Raising a lower bound a few Pauli strings at a time: one empty orbital and three lone pairs of Zn(O)H⁻

Zn(O)H⁻, linear at the metal. It lies along z. We keep 6 electrons in 4 localized RHF/def2-SVP orbitals, and freeze the other 34. Filled in the mean field: 1 = sp(O), 2 = px(O), 3 = py(O). Empty: 4 = px(Zn).

With 3 up and 3 down electrons there are 16 determinants, which fit in 4 qubits. Qubits 1 and 2 say which orbital has no up electron, as 00, 10, 01 or 11 for orbitals 1 to 4, and qubits 3 and 4 say which has no down electron. In Pauli strings, with rounded coefficients in millihartree and without its constant or any very small terms, H is defined as the average of this sum and its image under the exchange of qubits 1 ↔ 3 and 2 ↔ 4:
448 Z1 − 105 X2 + 478 Z2 + 105 Z1X2 − 86 Z1Z2 + 21 X1X3 + 47 Z1Z3 − 35 Z1X4 + 58 Z1Z4 + 37 X2X4 − 44 X2Z4 + 42 Z2Z4 − 22 X1X2X3 + 37 X1Z2X3 + 13 Y1Y2X3 + 35 Z1X2Z3 − 20 Z1Z2Z3 + 6 Z1X2X4 + 44 Z1X2Z4 + 27 Z1Z2X4 − 15 Z1Z2Z4 + 12 X1X2X3X4 − 13 X1X2X3Z4 + 6 Y1Y2X3X4 + 21 X1Z2X3Z4 + 22 Y1Y2X3Z4 + 12 Y1Y2Y3Y4 + 37 Z1X2Z3X4 − 27 Z1X2Z3Z4 + 28 Z1Z2Z3Z4

E₀ is the lowest eigenvalue of this H. Its energy is linear in the moments, the expectation values of Pauli strings. As H is real, we can take the state to be real, so that strings with an odd number of Y's have moment zero. We also average the state over the exchange, so that a string and its image have the same moment. Minimizing ⟨H⟩ over all values of the moments that meet a chosen set of necessary conditions is a semidefinite program, and gives a lower bound (the moment or sum-of-squares hierarchy, or bootstrap).

The conditions that we impose are:
- Box bounds: every moment is within ±1.
- The square O†O has ⟨O†O⟩ ≥ 0 for every real combination O of the operators in a chosen basis, so that their moment matrix ⟨A†B⟩ is positive semidefinite. The basis can hold 1 and any string on one or two qubits, times i if it has an odd number of Y's. Products follow from X² = Y² = Z² = 1, XY = iZ, YZ = iX and ZX = iY. A moment enters the program when it first appears in H or in a condition, so a larger basis can bring new unknowns. So we test a candidate on the known part of its matrix, leaving out the operators whose products with it are new moments.

This H is small enough to diagonalize, so we do that first. To make a trial state, we take the main kets of the exact lowest state, and optimize and round their amplitudes. This trial state, which we don't normalize, gives an upper bound. Its kets give the qubits in order, with Z = 1 on 0 and Z = −1 on 1.
ψ = 500|1111⟩ − 39|1010⟩ − 16|1110⟩ − 16|1011⟩ − 4|0000⟩ − |0101⟩
Its energy is U ≈ −807.516, and its correlation energy, counted from its first ket, is 5.5. By the gap we mean U minus the lower bound, and by a gain or loss a rise or fall of the lower bound. We also use E₀ to judge our progress and decide when to stop.

We start with these operators in the basis:
Basis: 1, X1, iY1, Z1, X2, iY2, Z2, X3, iY3, Z3, X4, iY4, Z4
The bound is then −1284.

At each step we look for single operators or small groups that would rule out the current minimizer, and shortlist them, mainly by cheap estimates that use ψ. We try each candidate by solving again, and keep the one that raises the bound most per operator. Those that we show or work through are picked afterwards: the winner, and a sample that favours large gains and violations. Choices are made before rounding, and ties or very near ties are broken arbitrarily. Gains, losses and computed bounds follow from the rounded gaps, so a very small gain or loss shows as zero. Moments, matrix entries, weights and other diagnostics are each rounded from unrounded values, so they can disagree in the last digits, or show as zero when small. Numbers are computed in floating point unless they are called proved. Proved bounds are rounded outwards, and the windows between them come from the printed numbers, as do percentages. By the minimizer we mean the optimal moments, taken near their analytic centre if they aren't unique.

The dual solution is a certificate: it writes ⟨H⟩ as the bound plus nonnegative terms, such as weighted squares. A term's slack is its value in ψ, so the slacks add up to the gap and show where the bound, or ψ, falls short. In a tight certificate, an operator's square can therefore have a large weight only if the operator nearly annihilates ψ. A certificate's split into squares isn't unique, so squares that we quote in different places can come from different splits.

Step 1. The gap is 476. We try 50 candidates, and show 10.
(a) The minimizer has ⟨Z1Z2Z3⟩ = 1 (−0.99 in ψ), ⟨Z1⟩ = −0.99 and ⟨Z1Z2⟩ = 0.97. For O = Z1 − Z2 + Z1Z3,
⟨O†O⟩ = 3 − 2⟨Z1Z2⟩ + 2⟨Z1⟩ − 2⟨Z1Z2Z3⟩ = 3.00 − 1.94 − 1.98 − 2.00 = −2.92, against 1.0 in ψ.
Adding Z1Z3 would constrain ⟨Z1Z2Z3⟩ and ⟨Z1X2Z3⟩, whose box-bound terms have slack 40 + 33 = 73. It gains 84.
(b) The minimizer has ⟨Y1Y2X3⟩ = −1 (0.00 in ψ; coefficient 13 in ⟨H⟩, counting every term with this moment). For O = iY3 − 0.7 X3 + 0.7 iX1Y4,
⟨O†O⟩ = 1.98 + 1.4⟨Z1⟩ + 1.4⟨Y1Y2X3⟩ = 1.98 − 1.39 − 1.40 = −0.81, against 0.58 in ψ.
Adding iX1Y4 would bring in the new moment ⟨X1Y2Y4⟩, and constrain ⟨Y1Y2X3⟩, whose box-bound term has slack 13. It gains 13.
Gains from other candidates: iZ1Y2, X1X3 and Z2Z4 → 177; Z1Z2 → 102; X1X3, X2Z4 and Z2Z4 → 206; X1X3 and Z2X4 → 155; X1X4 → 21; Z1Z4 → 124; Z3X4 → 102; Z3Z4 → 102.
We keep Z1Z4. To see why Z1Z4 and Z4 go together, note that Z1Z4|1111⟩ = −Z4|1111⟩. So this ket of ψ is annihilated by Z1Z4 + Z4. Its square averages to less than 0.001 in ψ, against 1.0 for Z1Z4 alone. The new certificate has Z1Z4 in the square of Z4 + 0.9 Z1Z4 + 0.8 X4 + 0.26 X2 + …, with weight 95, and its cross terms with Z1Z4 supply all of the coefficient 44 of ⟨Z1X2Z4⟩ in ⟨H⟩.

In tables, O combines the new operators, and perhaps some already in the basis, so that its square has a negative average at the minimizer.

Step 2. The gap is 352. We try 50 candidates, and show 8.
The off-diagonal moments that lower the minimizer's energy most, relative to ψ, are ⟨X1Z2X3⟩ = −1 (0.01 in ψ; coefficient 37 in ⟨H⟩), ⟨Z1X2Z3⟩ = −1 (−0.06 in ψ; coefficient 35 in ⟨H⟩), ⟨Z1X2Z3X4⟩ = −1 (−0.15 in ψ; coefficient 37 in ⟨H⟩) and ⟨Z1X2⟩ = −0.20 (0.06 in ψ; coefficient 105 in ⟨H⟩).
The minimizer has ⟨Z1X2X4⟩ = −1 (0.15 in ψ; coefficient 6 in ⟨H⟩), ⟨Z1X2Z3⟩ = −1 (−0.06 in ψ; coefficient 35 in ⟨H⟩), ⟨Z1⟩ = −0.99, ⟨Z1X2⟩ = −0.20, ⟨Z1X4⟩ = −0.17 and ⟨X2X4⟩ = −0.07. For O = X2Z3 + 0.7 Z1 + 0.6 X2 + 0.6 X4,
⟨O†O⟩ = 2.21 + 1.4⟨Z1X2Z3⟩ + 1.2⟨Z1⟩ + 1.2⟨Z1X2X4⟩ + 0.84⟨Z1X2⟩ + 0.84⟨Z1X4⟩ + 0.72⟨X2X4⟩ = 2.21 (diagonal) − 4.15 (cross terms) = −1.94, against 1.1 in ψ.
Adding X2Z3 would bring in the new moment ⟨X1X2Z3⟩, and constrain ⟨Z1X2Z3⟩, ⟨Z1Z2X4⟩, ⟨Z1X2Z3Z4⟩ and ⟨Z1X2X4⟩, whose box-bound terms have slack 33 + 25 + 25 + 7 = 90. It gains 97.
Other candidates:
add | O | ⟨O†O⟩ | in ψ | gain
Z1X2, Z3X4 | Z1X2 + Z3X4 + 0.8 X2 + 0.8 X4 | −5.2 | 0.07 | 78
Z1Z2 | Z1Z2 + 0.8 Z2 + 0.8 X4 | −1.2 | 0.66 | 31
iX1Y3 | iY4 − 0.7 X4 + 0.7 iX1Y3 | −0.78 | 0.60 | 14
Z1Z3, Z2Z4 | Z1Z3 − Z1Z4 + Z2Z4 | −2.9 | 1.0 | 97
X1Z4 | X1Z4 + 0.8 X3 + 0.7 X1 | −1.0 | 0.76 | 38
Z2Z3 | Z1Z4 + Z2Z3 − 1 | −2.9 | 1.0 | 48
Z2X4 | Z1 + 0.8 Z2X4 + 0.8 | −1.2 | 0.66 | 32
We keep X2Z3. Note that X2Z3|1111⟩ = −X2|1111⟩. So this ket of ψ is annihilated by X2Z3 + X2. Its square averages to less than 0.001 in ψ, against 1.0 for X2Z3 alone. The new certificate has X2Z3 in the square of X2 + 0.84 X2Z3 − 0.35 Z2 + 0.3 Z1 + …, with weight 70, and its cross terms with X2Z3 supply all of the coefficient 35 of ⟨Z1X2Z3⟩ in ⟨H⟩.

Step 3. The gap is 254.5. We try 50 candidates, and show 9.
Terms with most slack, taking at most one from each block: 28(1 + ⟨Z1Z2Z3Z4⟩) has 56; 37(1 + ⟨X1Z2X3⟩) has 37.
Off the diagonal, the energy is lowered most by ⟨X1Z2X3⟩ = −1 (0.01 in ψ; coefficient 37 in ⟨H⟩), ⟨Z1X2Z3X4⟩ = −1 (−0.15 in ψ; coefficient 37 in ⟨H⟩) and ⟨X1X2X3⟩ = 1 (0.00 in ψ; coefficient −22 in ⟨H⟩).
The minimizer has ⟨Y1Y2X3⟩ = −1 (0.00 in ψ; coefficient 13 in ⟨H⟩) and ⟨Z1⟩ = −0.93. For O = iY3 − 0.7 X3 + 0.7 iX1Y4,
⟨O†O⟩ = 1.98 + 1.4⟨Z1⟩ + 1.4⟨Y1Y2X3⟩ = 1.98 − 1.30 − 1.40 = −0.72, against 0.58 in ψ.
Adding iX1Y4 would bring in the new moment ⟨X1Y2Y4⟩, and constrain ⟨Y1Y2X3⟩, whose box-bound term has slack 13. It gains 11.5.
Other candidates:
add | O | ⟨O†O⟩ | in ψ | gain
X1Z2 | X1Z2 + 0.8 X1 + 0.8 X3 | −1.3 | 0.71 | 38.1
X1X3 | Z2 + 0.8 X1X3 + 0.8 | −1.3 | 0.71 | 62.8
iY1Z3 | iY1 − 0.6 X1 + 0.6 iY1Z3 − 0.4 X3 | −0.18 | 0.20 | 5.0
iZ1Y3 | iY3 − 0.6 X3 + 0.6 iZ1Y3 − 0.4 X1 | −0.18 | 0.20 | 5.0
Z1X4 | X2Z3 + 0.7 iY2 + 0.7 Z1X4 | −0.66 | 0.39 | 31.5
iY2Z3 | X2Z3 − 0.6 Z1Z4 − 0.6 iY2Z3 + 0.3 X2 + 0.5 | −0.073 | 0.024 | 4.6
Z2Z3 | Z1Z4 + Z2Z3 − 1 | −2.6 | 1.0 | 51.2
Z3Z4 | X2 + Z4 + X2Z3 + Z3Z4 | −0.16 | 0.001 | 4.4
We keep X1X3.

Step 4. The gap is 191.7. We try 35 candidates, and show 7.
(a) The minimizer has ⟨Z1Z2Z3Z4⟩ = −1 (1.00 in ψ) and ⟨Z1Z2⟩ = 0.96. For O = Z1Z3 − Z1Z4 + Z2Z4,
⟨O†O⟩ = 3 − 4⟨Z1Z2⟩ + 2⟨Z1Z2Z3Z4⟩ = 3.00 − 3.84 − 2.00 = −2.84, against 1.0 in ψ.
Adding Z1Z3 and Z2Z4 would bring in the new moment ⟨X1Z2Z4⟩, and constrain ⟨Z1Z2Z3Z4⟩ and ⟨X1Z2X3Z4⟩, whose box-bound terms have slack 56 + 21 = 77. They gain 76.9, and separately they gain 1.4 and 20.7.
(b) The minimizer has ⟨Z1Z4⟩ = 0.96. For O = Z1Z4 + Z2Z3 − 1,
⟨O†O⟩ = 3 + 2⟨Z1Z2Z3Z4⟩ − 4⟨Z1Z4⟩ = 3.00 − 2.00 − 3.84 = −2.84, against 1.0 in ψ.
Adding Z2Z3 would constrain ⟨Z1Z2Z3Z4⟩, whose box-bound term has slack 56. It gains 54.0.
Gains from other candidates: iZ1Y2 → 13.0; iY1X3 → 12.7; X2X4 → 5.2; X2Z4 → 14.7; Z2Z4 → 20.7.
We keep Z2Z3. Note that Z2Z3|1111⟩ = −Z2|1111⟩. So this ket of ψ is annihilated by Z2Z3 + Z2. Its square averages to less than 0.001 in ψ, against 1.0 for Z2Z3 alone. The new certificate has Z2Z3 in the square of Z2Z3 + 0.79 Z2 + 0.71 Z3 − 0.7 X2Z3 + …, with weight 87.

Step 5. The gap is 137.7. We try 30 candidates, and show 7.
Terms with most slack: 37(1 + ⟨Z1X2Z3X4⟩) has 31; 22(1 + ⟨Y1Y2X3Z4⟩) has 22.
Off the diagonal, the energy is lowered most by ⟨Z1X2Z3X4⟩ = −1 (−0.15 in ψ; coefficient 37 in ⟨H⟩), ⟨Y1Y2X3Z4⟩ = −1 (0.00 in ψ; coefficient 22 in ⟨H⟩) and ⟨X1Z2X3Z4⟩ = −1 (0.00 in ψ; coefficient 21 in ⟨H⟩).
add | O | ⟨O†O⟩ | in ψ | gain
iX1Y3 | iY4 − 0.7 X4 + 0.7 iX1Y3 | −0.76 | 0.60 | 12.2
iX1Y3, iZ2Y4 | iY4 + iX1Y3 + iZ2Y4 | −2.9 | 1.0 | 39.1
iY1X3 | iY2 − 0.7 X2 + 0.7 iY1X3 | −0.76 | 0.60 | 11.9
iX1Y4 | iY3 − 0.7 X3 + 0.7 iX1Y4 | −0.74 | 0.58 | 8.0
Z1X4 | X2Z3 + 0.7 iY2 + 0.7 Z1X4 | −0.69 | 0.39 | 25.6
X2Z4 | X2Z4 + 0.7 X2 − 0.7 X1X3 | −0.78 | 0.60 | 16.3
Z2Z4 | Z2Z4 + 0.7 Z2 + 0.7 X1X3 | −0.85 | 0.60 | 22.4
We keep Z1X4. Note that Z1X4|1111⟩ = −iY4|1111⟩. So this ket of ψ is annihilated by Z1X4 + iY4. Its square averages to 0.028 in ψ, against 1.0 for Z1X4 alone. The new certificate has Z1X4 in the square of Z1X4 − 0.93 Z1Z4 + 0.57 X2Z3 + 0.43 iY4 + …, with weight 33, and its cross terms with Z1X4 supply all of the coefficient 37 of ⟨Z1X2Z3X4⟩ in ⟨H⟩.

Step 6. The gap is 112.1. We try 29 candidates, and show 10.
add | O | ⟨O†O⟩ | in ψ | gain
Z1X2 | iY2 + 0.7 X2Z3 + 0.5 Z1X2 + 0.5 Z1X4 | −0.066 | 0.14 | 2.5
iX1Y3, iZ2Y4 | iY4 + iX1Y3 + iZ2Y4 | −2.9 | 1.0 | 43.5
iY1X3 | iY2 − 0.7 X2 + 0.7 iY1X3 | −0.72 | 0.60 | 12.5
iY1X3, iY2Z4 | iY2 + iY1X3 + iY2Z4 | −2.9 | 1.0 | 43.5
iY1X3, iY2Z4, Z2X4 | iY2 + iY1X3 + iY2Z4 + 0.2 Z2X4 | −3.0 | 1.0 | 59.8
iY2Z3 | X2Z3 − 0.9 iY2Z3 + 0.4 Z1X4 | −0.052 | 0.073 | 1.8
X2Z4 | X2Z4 + 0.7 X2 − 0.7 X1X3 | −0.74 | 0.60 | 21.8
iY2X4 | Z2 + Z4 + 0.7 iY2X4 + 1.7 | −0.45 | 0.24 | 9.1
Z2X4 | Z2X4 + 0.7 X4 − 0.7 X1X3 | −0.74 | 0.60 | 21.8
Z2Z4 | Z2Z4 + 0.8 X1X3 + 0.7 Z2 | −0.88 | 0.75 | 24.8
We keep Z2Z4. Note that Z2Z4|1111⟩ = −Z4|1111⟩. So this ket of ψ is annihilated by Z2Z4 + Z4. Its square averages to 0.028 in ψ, against 1.0 for Z2Z4 alone. The new certificate has Z2Z4 in the square of Z2Z4 + 0.89 Z2 + 0.89 Z4 + 0.32 X1X3 + 0.99 + …, with weight 33, and its cross terms with Z2Z4 supply all of the coefficient 21 of ⟨X1Z2X3Z4⟩ in ⟨H⟩.

Step 7. The gap is 87.3. We try 30 candidates, and show 8.
(a) The minimizer has ⟨Y1Y2X3⟩ = −1 (0.00 in ψ; coefficient 13 in ⟨H⟩), ⟨Y1Y2X3Z4⟩ = −1 (0.00 in ψ; coefficient 22 in ⟨H⟩) and ⟨Z2⟩ = −0.94. For O = iY4 + iX1Y3 + iZ2Y4,
⟨O†O⟩ = 3 + 2⟨Y1Y2X3⟩ + 2⟨Z2⟩ + 2⟨Y1Y2X3Z4⟩ = 3.00 − 2.00 − 1.88 − 2.00 = −2.88, against 1.0 in ψ.
Adding iX1Y3 and iZ2Y4 would bring in 6 new moments, and constrain ⟨Y1Y2X3Z4⟩ and ⟨Y1Y2X3⟩, whose box-bound terms have slack 22 + 13 = 35. They gain 42.0, and separately they gain 14.8 and 3.0.
(b) The minimizer has ⟨Z1⟩ = −0.95. For O = iX1Y3 + 0.7 iY4 − 0.7 X1X3,
⟨O†O⟩ = 1.98 + 1.4⟨Y1Y2X3⟩ + 1.4⟨Z1⟩ = 1.98 − 1.40 − 1.33 = −0.75, against 0.58 in ψ.
Adding iX1Y3 would bring in the new moments ⟨X1Y2Y3⟩, ⟨Y1X2Y3⟩ and ⟨Y1Z2Y3⟩, and constrain ⟨Y1Y2X3⟩, whose box-bound term has slack 13. It gains 14.8.
Gains from other candidates: iY1X3 → 14.8; iY1X3 and iY2Z4 → 42.0; iY2X3 → 8.1; X2X4 → 14.7; X2Z4 → 17.3; Y3Y4 → 8.1.
We keep iX1Y3 and iZ2Y4.

Step 8. The gap is 45.3. We try 23 candidates, and show 8.
(a) The minimizer has ⟨X1X2X3Z4⟩ = 1 (0.00 in ψ; coefficient −13 in ⟨H⟩), ⟨Z2⟩ = −0.97 and ⟨X1X2X3⟩ = 0.06. For O = X2Z4 + 0.7 X2 − 0.7 X1X3,
⟨O†O⟩ = 1.98 + 1.4⟨Z2⟩ − 1.4⟨X1X2X3Z4⟩ − 0.98⟨X1X2X3⟩ = 1.98 − 1.36 − 1.40 − 0.06 = −0.84, against 0.60 in ψ.
Adding X2Z4 would bring in the new moments ⟨X1X2Z4⟩ and ⟨X1Z2X4⟩, and constrain ⟨X1X2X3Z4⟩, whose box-bound term has slack 13.0. It gains 14.4.
(b) The minimizer has ⟨X1X2X3X4⟩ = −1 (−0.02 in ψ; coefficient 12 in ⟨H⟩) and ⟨Z1⟩ = −0.94. For O = X1X3 − 0.7 iX1Y3 + 0.7 X2X4,
⟨O†O⟩ = 1.98 + 1.4⟨Z1⟩ + 1.4⟨X1X2X3X4⟩ = 1.98 − 1.32 − 1.40 = −0.74, against 0.56 in ψ.
Adding X2X4 would bring in the new moment ⟨X1X2X4⟩, and constrain ⟨X1X2X3X4⟩, whose box-bound term has slack 11.8. It gains 12.7.
Gains from other candidates: Z1X2 → 2.0; X2X4, iX2Y4 and X2Z4 → 33.4; X2X4, iX2Y4 and Z2X4 → 33.4; X2X4, X2Z4 and Z2X4 → 26.1; Z2X4 → 14.5; Z3X4 → 2.0.
We keep Z2X4. The new certificate has Z2X4 in the square of Z2X4 + 0.98 Z1 + 0.91 X4 + 0.76 Z4 + …, with weight 56.

Step 9. The gap is 30.8. We try 22 candidates, and show 7.
Terms with most slack: 12(1 + ⟨X1X2X3X4⟩) has 12; 12(1 + ⟨Y1Y2Y3Y4⟩) has 12.
(a) The minimizer has ⟨Y1Y2X3X4⟩ = −1 (0.02 in ψ; coefficient 6 in ⟨H⟩), ⟨X1X2X3X4⟩ = −1 (−0.02 in ψ; coefficient 12 in ⟨H⟩), ⟨Z1⟩ = −0.96 and ⟨Z2⟩ = −0.98. For O = X1X3 − iX1Y3 + X2X4 − iX2Y4,
⟨O†O⟩ = 4 + 2⟨Z1⟩ + 2⟨X1X2X3X4⟩ + 2⟨Y1Y2X3X4⟩ + 2⟨Z2⟩ = 4.00 − 1.92 − 2.00 − 2.00 − 1.96 = −3.88, against 0.03 in ψ.
Adding X2X4 and iX2Y4 would bring in the new moments ⟨X1X2X4⟩, ⟨Y1X2Y4⟩ and ⟨Y1Y2X4⟩, and constrain ⟨X1X2X3X4⟩ and ⟨Y1Y2X3X4⟩, whose box-bound terms have slack 11.8 + 6.1 = 17.9. They gain 18.9, and separately they gain 11.4 and 4.8.
(b) For O = X1X3 − 0.7 iX1Y3 + 0.7 X2X4,
⟨O†O⟩ = 1.98 + 1.4⟨Z1⟩ + 1.4⟨X1X2X3X4⟩ = 1.98 − 1.34 − 1.40 = −0.76, against 0.56 in ψ.
Adding X2X4 would bring in the new moment ⟨X1X2X4⟩, and constrain ⟨X1X2X3X4⟩, whose box-bound term has slack 11.8. It gains 11.4.
Gains from other candidates: iY1X3 → 0.8; iY1X3, X2X4 and iY2X4 → 18.9; Y1Y3 → 0.7; Y1Y3, iX2Y4 and Y2Y4 → 18.9; iX2Y4 → 4.8.
We keep X2X4.

Step 10. The gap is 19.40. We try 22 candidates, and show 6.
Terms with most slack: 12(1 + ⟨Y1Y2Y3Y4⟩) has 11.8; 6.0(1 + ⟨Y1Y2X3X4⟩) has 6.1.
(a) The minimizer has ⟨Y1Y2X3X4⟩ = −1 (0.02 in ψ; coefficient 6 in ⟨H⟩) and ⟨Z2⟩ = −0.99. For O = iX2Y4 + 0.7 iX1Y3 − 0.7 X2X4,
⟨O†O⟩ = 1.98 + 1.4⟨Y1Y2X3X4⟩ + 1.4⟨Z2⟩ = 1.98 − 1.40 − 1.39 = −0.81, against 0.62 in ψ.
Adding iX2Y4 would bring in the new moments ⟨Y1X2Y4⟩ and ⟨Y1Y2X4⟩, and constrain ⟨Y1Y2X3X4⟩, whose box-bound term has slack 6.1. It gains 7.47.
(b) The minimizer has ⟨Y1Y2Y3Y4⟩ = −1 (−0.02 in ψ; coefficient 12 in ⟨H⟩) and ⟨Z1⟩ = −0.96. For O = Y1Y3 + 0.7 iX1Y3 + 0.7 Y2Y4,
⟨O†O⟩ = 1.98 + 1.4⟨Z1⟩ + 1.4⟨Y1Y2Y3Y4⟩ = 1.98 − 1.34 − 1.40 = −0.76, against 0.56 in ψ.
Adding Y1Y3 and Y2Y4 would bring in 5 new moments, and constrain ⟨Y1Y2Y3Y4⟩, whose box-bound term has slack 11.8. They gain 12.83, and separately they gain 1.22 and 0.38.
Gains from other candidates: iY1X3 → 1.38; iY1X3 and iY2X4 → 7.49; Y1Y3 → 1.22; Z3X4 → 1.14.
We keep iX2Y4.

Step 11. The gap is 11.93. We try 22 candidates, and show 8.
Terms with most slack: 12(1 + ⟨Y1Y2Y3Y4⟩) has 11.8.
(a) The minimizer has ⟨Y1Y2Y3Y4⟩ = −1 (−0.02 in ψ; coefficient 12 in ⟨H⟩) and ⟨Z1⟩ = −1.00. For O = Y1Y3 + 0.7 iY1X3 + 0.7 Y2Y4,
⟨O†O⟩ = 1.98 + 1.4⟨Z1⟩ + 1.4⟨Y1Y2Y3Y4⟩ = 1.98 − 1.40 − 1.40 = −0.82, against 0.56 in ψ.
Adding iY1X3, Y1Y3 and Y2Y4 would bring in 7 new moments, and constrain ⟨Y1Y2Y3Y4⟩, whose box-bound term has slack 11.8. They gain 11.91, and separately they gain 0.02, 0.02 and 0.02.
(b) For O = Y1Y3 + 0.7 iX1Y3 + 0.7 Y2Y4,
⟨O†O⟩ = 1.98 + 1.4⟨Z1⟩ + 1.4⟨Y1Y2Y3Y4⟩ = 1.98 − 1.40 − 1.40 = −0.82, against 0.56 in ψ.
Adding Y1Y3 and Y2Y4 would bring in 5 new moments, and constrain ⟨Y1Y2Y3Y4⟩, whose box-bound term has slack 11.8. They gain 11.87, and separately they gain 0.02 and 0.02.
Gains from other candidates: iX1Y2, Y1Y2 and Y3Y4 → 8.52; Y1Y2, iX3Y4 and Y3Y4 → 8.52; Y1Y3, iY2X4 and Y2Y4 → 11.89; Z1Z3 → 0.03; iX1Y4, Y1Y4 and Y2Y3 → 8.52; Y1Y4, iY2X3 and Y2Y3 → 8.52.
We keep Y1Y3 and Y2Y4.

If a square averages to −v at the minimizer, forcing it up to zero should raise the bound by about kv²/2, where k is its stiffness. A new operator often gains more than that, since it allows other squares too. One extra solve gives the stiffness of every square: 1/k = gᵀ(∇²Φ)⁻¹g, where g is the gradient of that average with respect to the independent moments, and Φ = −μ Σ log det is the interior-point solver's barrier, summed over the blocks and scalar inequalities, at the central path's point with μ = gap/200. These estimates can be a poor guide, so we leave them out at steps where box bounds account for much of the gap, and out of a step's table, or its set of worked examples, if that has an estimate far above the gap.

Step 12. The gap is 0.058. We try 22 candidates, and show 9.
Terms with most slack: the square of iX2Y4 − 0.52 X2X4 + 0.52 Y2Y4 + 0.44 Z2Z3 + … with weight 123 has 0.045.
The minimizer has ⟨Z1Z2Z3⟩ = −0.9778 (−0.986 in ψ), ⟨Z1⟩ = −0.9978 and ⟨Z1Z2⟩ = 0.9833. For O = Z1 − Z2 + Z1Z3 − Z2Z3,
⟨O†O⟩ = 4 − 4⟨Z1Z2⟩ + 4⟨Z1⟩ − 4⟨Z1Z2Z3⟩ = 4.0000 − 3.9332 − 3.9912 + 3.9112 = −0.0132, against 0.0001 in ψ.
Adding Z1Z3 would bring in the new moment ⟨Z1Y2Z3Y4⟩, and give the enlarged matrix the lowest eigenvalue −0.0073, whose eigenvector's square has stiffness 380, which suggests a gain of 0.010. It gains 0.056.
Gains from other candidates: iZ1Y2 → 0.027; Z1Z2 → 0.037; Z1Z2, Z3X4 and Z3Z4 → 0.044; iY1X3 → 0.036; Z1X3 and iZ1Y3 → 0.017; iY2Z3 → 0.025; Z3X4 → 0.018; Z3Z4 → 0.039.
We keep Z1Z3. The new certificate has Z1Z3 in the square of X2X4 − 0.93 iX2Y4 + 0.89 Z1Z3 − 0.89 + …, with weight 21, and its cross terms with Z1Z3 supply all of the coefficient 37 of ⟨Z1X2Z3X4⟩ in ⟨H⟩.

With 14 operators added, the bound is −807.518 and the gap is 0.002. We stop here, because little is left to gain in this way.

Putting every allowed operator into the basis would leave a gap of 0.001.

To see which of the first 11 choices still matter, we take each out of the final basis in turn:
operators | gain when added | loss if removed now
Z1Z4 | 124 | 0.004
X2Z3 | 97 | 0.001
X1X3 | 62.8 | 46.3
Z2Z3 | 54.0 | 0.002
Z1X4 | 25.6 | 0.005
Z2Z4 | 24.8 | 21.40
iX1Y3, iZ2Y4 | 42.0 | 42.6
Z2X4 | 14.5 | 13.08
X2X4 | 11.4 | 11.91
iX2Y4 | 7.47 | 6.38
Y1Y3, Y2Y4 | 11.87 | 11.90

The sum-of-squares certificate for the conditions that we chose, rounded to rational numbers and verified in exact arithmetic, proves E₀ ≥ −807.519. These are some of its main squares:
weight | operator | slack
222 | iX2Y4 − 0.59 X2X4 + 0.43 Y2Y4 + 0.18 Z4 + … | 0.001
209 | iX1Y3 − 0.52 X1X3 + 0.48 Y1Y3 + 0.11 Z3 + … | 0.001
15 | Z1Z3 + 0.78 Z2Z4 + 0.76 Z3 − 1 + … | 0.001
2.9 | Z1 − 0.81 Z3 + 0.71 Z4 + 0.71 Z2X4 + … | 0.0002

With the trial state, we have proved −807.519 ≤ E₀ ≤ −807.516, a window of 0.003, or 0.055% of ψ's correlation energy. Our earlier diagonalization gave E₀ ≈ −807.517, so the lower bound is off by 0.002 and the upper by 0.001.